¹³⁶Xe in the g7/2–d5/2–d3/2–h11/2–s1/2 shell model with a surface delta force, spin 2

¹³⁶Xe is modelled as four protons outside an inert ¹³²Sn core, in the finite basis of the orbits 0g7/2, 1d5/2, 1d3/2, 0h11/2 and 2s1/2 at ε = 0, 1, 2.4, 2.8 and 3 MeV. They interact only through the surface delta force −4πA δ(Ω₁₂), with all radial integrals set to 1 and A = 0.12 MeV. Bound E, the lowest of the 262 levels with spin I = 2 and either parity.

Bounds are rounded outwards (lower ones down, upper ones up). Gaps come from the printed numbers, and each set of other percentages is rounded to sum to 100%, counting any unlisted rest.

Some diagonal elements of the interaction V, in MeV:
g7/2–g7/2, J = 0, 2, 4, 6: −0.48, −0.11, −0.06, −0.03
g7/2–d5/2, J = 1…6: 0, −0.03, 0, −0.06, 0, −0.17
g7/2–d3/2, J = 2…5: −0.25, 0, −0.08, 0
d5/2–d5/2, J = 0, 2, 4: −0.36, −0.08, −0.03
d5/2–d3/2, J = 1…4: 0, −0.04, 0, −0.14
d3/2–d3/2, J = 0, 2: −0.24, −0.05
Between J = 0 pairs in g7/2, d5/2, d3/2, h11/2, s1/2, V ≈ [−0.48, −0.42, −0.34, −0.59, −0.24; −0.42, −0.36, −0.29, −0.51, −0.21; −0.34, −0.29, −0.24, −0.42, −0.17; −0.59, −0.51, −0.42, −0.72, −0.29; −0.24, −0.21, −0.17, −0.29, −0.12].

Average over all determinants of (g7/2)⁴. Pair counts times means of the unrounded V are 6·(−0.069) for g7/2–g7/2. With Σε = 0, this centroid, taken without regard to spin, is −0.41.

H is the sum over 6 pairs of V + (ε₁ + ε₂)/3, whose lowest eigenvalues are at least −1.117 (J = 0⁺), −0.302 (J = 2⁺), −0.117 (J = 4⁺) and −0.053 (J = 6⁺). So E ≥ 6·(−1.117) ≥ −6.71. By Yang's bound one pair state holds at most 4·30/(2·32) = 15/8 pairs, so filling the multiplets gives E ≥ (15/8)·(−1.117) + (33/8)·(−0.302) ≥ −3.35.

Minimizing ⟨H⟩ over two-body density matrices that obey necessary conditions gives a lower bound. Coupled to good angular momentum, the matrix has 160 entries, with ⟨I²⟩ = 6 (which fixes the spin only on average). D, Q and G require ⟨O†O⟩ ≥ 0 for O = aa, a†a† and a†a, and T1 and T2 require ⟨O†O + OO†⟩ ≥ 0 for a†a†a† and a†a†a, in blocks labelled by the rank and parity of O. Where a row's optimum clearly violates a block not yet imposed, one is named.
conditions | blocks, largest size | E ≥ | gap | violated eigenvalue | time
D | 17, 9 | −3.58 | 146% | G(1⁺): −0.41 | 50 ms
DQ | 34, 9 | −3.58 | 146% | G(1⁺): −0.41 | 0.1 s
DG | 37, 14 | −1.31 | 28% | T2(3/2⁺): −0.016 | 0.2 s
DQG | 54, 14 | −1.31 | 28% | T2(3/2⁺): −0.016 | 0.2 s
+T1 | 81, 37 | −1.31 | 28% | T2(3/2⁺): −0.016 | 1 s
+T2 | 112, 118 | −1.27 | 26% | – | 19 s
From above, diagonalization in the better parity sector (1,364 states, 60 ms) gives −0.78. So −1.27 ≤ E ≤ −0.78 MeV, with the lower bound from the +T2 row, whose own certificate isn't printed. Gaps to that upper bound are shares of 1.92 MeV, the depth of V's lowest eigenvalue.

In the trial state, the DQG certificate's squares make up its gap of 0.53 MeV (G 98%, D 2%). Of its 20 G blocks, these matter most. Listed, from unrounded values, are the lowest eigenvalue at the DQ optimum, the MeV lost if the block is dropped, its squares' value in the trial state, and the main transitions in its leading square.
block | eigenvalue | loss | value | transitions
(1⁺) | −0.41 | 0.18 | 0.03 | 83% h11/2→h11/2, 7% d5/2→g7/2
(5⁺) | −0.36 | 0.13 | 0.22 | 90% h11/2→h11/2, 6% g7/2→g7/2
(3⁺) | −0.37 | 0.11 | 0.21 | 84% h11/2→h11/2, 8% g7/2→g7/2
(2⁻) | −0.19 | 0.020 | 0.01 | 99% h11/2→g7/2
(2⁺) | −0.27 | 0.0090 | 0.02 | 26% d3/2→d5/2, 19% s1/2→d3/2, 16% s1/2→d5/2

The orbits' occupations (uncertified), and the number of pairs in the fullest J = 0 state:
optimum | g7/2 | d5/2 | d3/2 | h11/2 | s1/2 | pairs
DQ | 2.26 | 0.67 | 0.20 | 0.79 | 0.08 | 4.36
DQG | 3.71 | 0.19 | 0.03 | 0.06 | 0.01 | 1.50
+T1 | 3.71 | 0.19 | 0.03 | 0.06 | 0.01 | 1.50
+T2 | 3.73 | 0.18 | 0.03 | 0.06 | 0.01 | 1.44
diagonalization | 3.86 | 0.08 | 0.02 | 0.02 | 0.01 | 0.52

With ⟨H⟩ ≤ −0.78 added, the last rung proves that the lowest state has, on average, 2.72 to 4.00 nucleons in g7/2, 0.00 to 1.11 in d5/2, 0.00 to 0.36 in d3/2, 0.00 to 0.46 in h11/2 and 0.00 to 0.24 in s1/2.